Pairing of 10 active spin-½ fermions in an evenly spaced ladder of 6-fold levels: quasi-spin bounds

The model keeps five levels at ε = 0, 1, 2, 3, 4 (in model units), with room for 3, 3, 3, 3, 3 time-reversed pairs. Of the 10 spin-½ fermions, one in level 2 and one in level 5 stay unpaired (seniority 2), and their fixed energy 5 is left out. With p_j pairs in level j, and S₊ = Σ S_j₊ creating a pair in any state,
H = 2 p₂ + 4 p₃ + 6 p₄ + 8 p₅ − G S₊S₋, G = 0.3.
Bound the lowest energy E in this sector.

Bounds are rounded outwards (lower ones down, upper ones up), and the terms that go into them to the safe side. Gaps come from the printed numbers, unless stated otherwise.

Blocking leaves Ω = 3, 2, 3, 3, 2 places for 4 pairs. The levels are quasi-spins 3/2, 1, 3/2, 3/2, 1, with S_j₊S_j₋ = p_j(Ω_j − p_j + 1). The Fermi sea p = (3, 1, 0, 0, 0) gives E ≤ 2 − 0.3·(3·1 + 1·2) = 0.5. The total quasi-spin is ≤ 13/2, so its Casimir gives S₊S₋ ≤ 4·10 = 40 and E ≥ 2 − 0.3·40 = −10. The state φ that attains 40 fills each level to 4/13, and has energy (4/13)·50 − 12 ≤ 3.385.

Pair vibrations (RPA). Close the lowest level, with three pairs and energy 0. Let b = S_j₋/√Ω_j above and S_j₊/√Ω_j below. Then b†b is at most the number of excitations and [b, b†] ≤ 1, so Bogoliubov's sum of squares for true bosons, if stable, still bounds H from below. Give the bosons the coupling 0.14, and bound the other 0.16 of G by the Casimir. The modes solve
3/z + 2/(2 − z) + 3/(4 − z) + 3/(6 − z) + 2/(8 − z) = 1/0.14.
At z = 1.2742 the left side is at most 2.35442 + 2.75559 + 1.10060 + 0.63482 + 0.29737 < 1/0.14, so this chemical potential is stable, and the root below that is ≤ 0.8246. Its shift from the closed level gives the zero-point energy, and the extra pair counts at the chemical potential, so E ≥ 0 + 1.2742 − (0.8246 − 0) − 0.16·40 ≥ −5.951.

Cauchy–Schwarz. With weights w = 0.326, 0.23, 0.222, 0.148, 0.074 of sum 1, S₊S₋ ≤ Σ S_j₊S_j₋/w_j, so H ≥ Σ f_j(p_j) with convex f_j:
f₁ = −(0.3/0.326) p(4 − p), increments −2.761, −0.920, 0.920
f₂ = 2 p − (0.3/0.23) p(3 − p), increments −0.609, 2.000
f₃ = 4 p − (0.3/0.222) p(4 − p), increments −0.054, 2.649, 5.351
f₄ = 6 p − (0.3/0.148) p(4 − p), increments −0.081, 3.973, 8.027
f₅ = 8 p − (0.3/0.074) p(3 − p), increments −0.108, 8.000
The 4 smallest increments end at −0.108 (next: −0.081) and give p = (2, 1, 0, 0, 1), so E ≥ −3.681 − 0.6087 + 0 + 0 − 0.1082 ≥ −4.398.

Two-level pieces. Write H as a sum of four pieces, each with one step of the spectrum and a share of G, so that E is at least the sum of their minima. With q pairs above level k, a piece is tridiagonal in q, for two quasi-spins that Perron–Frobenius makes maximal.
k | piece | quasi-spins | q | lowest ≥
1 | 2 q − 0.114 S₊S₋ | 3/2, 5 | 1 to 4 | −0.0965
2 | 2 q − 0.126 S₊S₋ | 5/2, 4 | 0 to 4 | −1.9541
3 | 2 q − 0.057 S₊S₋ | 4, 5/2 | 0 to 4 | −1.3125
4 | 2 q − 0.003 S₊S₋ | 11/2, 1 | 0 to 2 | −0.0963
Piece 1 has diagonal (0.518, 1.492, 2.922, 4.808) and off-diagonal −0.114·(√54, √96, √84). Shifted by 0.0965, its pivots are 0.615, 0.446, 0.224, 0.032 > 0.
Piece 2 has diagonal (−1.008, −0.142, 1.228, 3.102, 5.48) and off-diagonal −0.126·(8, √126, 12, 10). Shifted by 1.9541, its pivots are 0.946, 0.738, 0.472, 0.214, 0.0067 > 0.
Piece 4 has diagonal (−0.096, 1.913, 3.934) and off-diagonal −0.003·(8, √54). Shifted by 0.0963, its pivots are 0.000300, 0.0893, 4.0 > 0.
Summing all four, E ≥ −3.460.

Barta. No off-diagonal element of H is positive, so E is at least the least local energy Hψ/ψ of any ψ > 0. With the amplitude Π x_j^p_j on each placement of the 4 pairs, Hψ/ψ = Σ 2ε_j p_j − G[4 + (Σ p_j/x_j)(Σ (Ω_j − p_j) x_j)]. For x = 1, 0.5, 0.32, 0.24, 0.19, the five lowest of the 57 fillings p and the highest are
(3, 1, 0, 0, 0): 2 − 0.3·(4 + 5·2.56) ≥ −3.040
(0, 0, 3, 1, 0): 18 − 0.3·(4 + 13.5417·4.86) ≥ −2.944
(0, 1, 3, 0, 0): 14 − 0.3·(4 + 11.375·4.6) ≥ −2.898
(0, 0, 2, 2, 0): 20 − 0.3·(4 + 14.5834·4.94) ≥ −2.813
(0, 2, 2, 0, 0): 12 − 0.3·(4 + 10.25·4.42) ≥ −2.792
(2, 0, 0, 0, 2): 16 − 0.3·(4 + 12.5264·3.68) ≥ 0.970
So E ≥ −3.040.

The projected BCS state (S₁₊ + 0.52 S₂₊ + 0.27 S₃₊ + 0.18 S₄₊ + 0.13 S₅₊)⁴|blocked⟩/4! has a squared norm of about 2.01, the t⁴ coefficient of (1 + t)³ (1 + 0.2704 t)² (1 + 0.0729 t)³ (1 + 0.0324 t)³ (1 + 0.0169 t)². It has ⟨p⟩ ≈ 2.35, 0.892, 0.463, 0.217, 0.0769 and, from unrounded values, Σ 2ε_j⟨p_j⟩ ≤ 5.55115 and ⟨S₊S₋⟩ ≥ 25.1648, so E ≤ 5.55115 − 0.3·25.1648 ≤ −1.9982. Barta's least and greatest local energies Hψ/ψ for a converged ψ > 0 (57 components, 20 ms) give −2.0236 ≤ E ≤ −2.0235, with ⟨p⟩ ≈ 2.37, 0.885, 0.459, 0.211, 0.0788. That upper bound is a gain of 2.5235 on the sea, of which this projected state misses 1.0%.

The column G = 0.3 gives the gap from each lower bound above to −2.0235, as a share of that gain. The other two use their own gains, and retuned, unrounded bounds.
method | G = 0.075 | G = 0.3 | G = 1.2 | time
Casimir | 2868% | 316% | 40% | <1 ms
bosons | 41% | 156% | 26% | 0.1 s
Cauchy–Schwarz | 485% | 94% | 47% | 90 ms
two-level pieces | 423% | 57% | 2.7% | 70 ms
Barta | 227% | 40% | 1.4% | 40 ms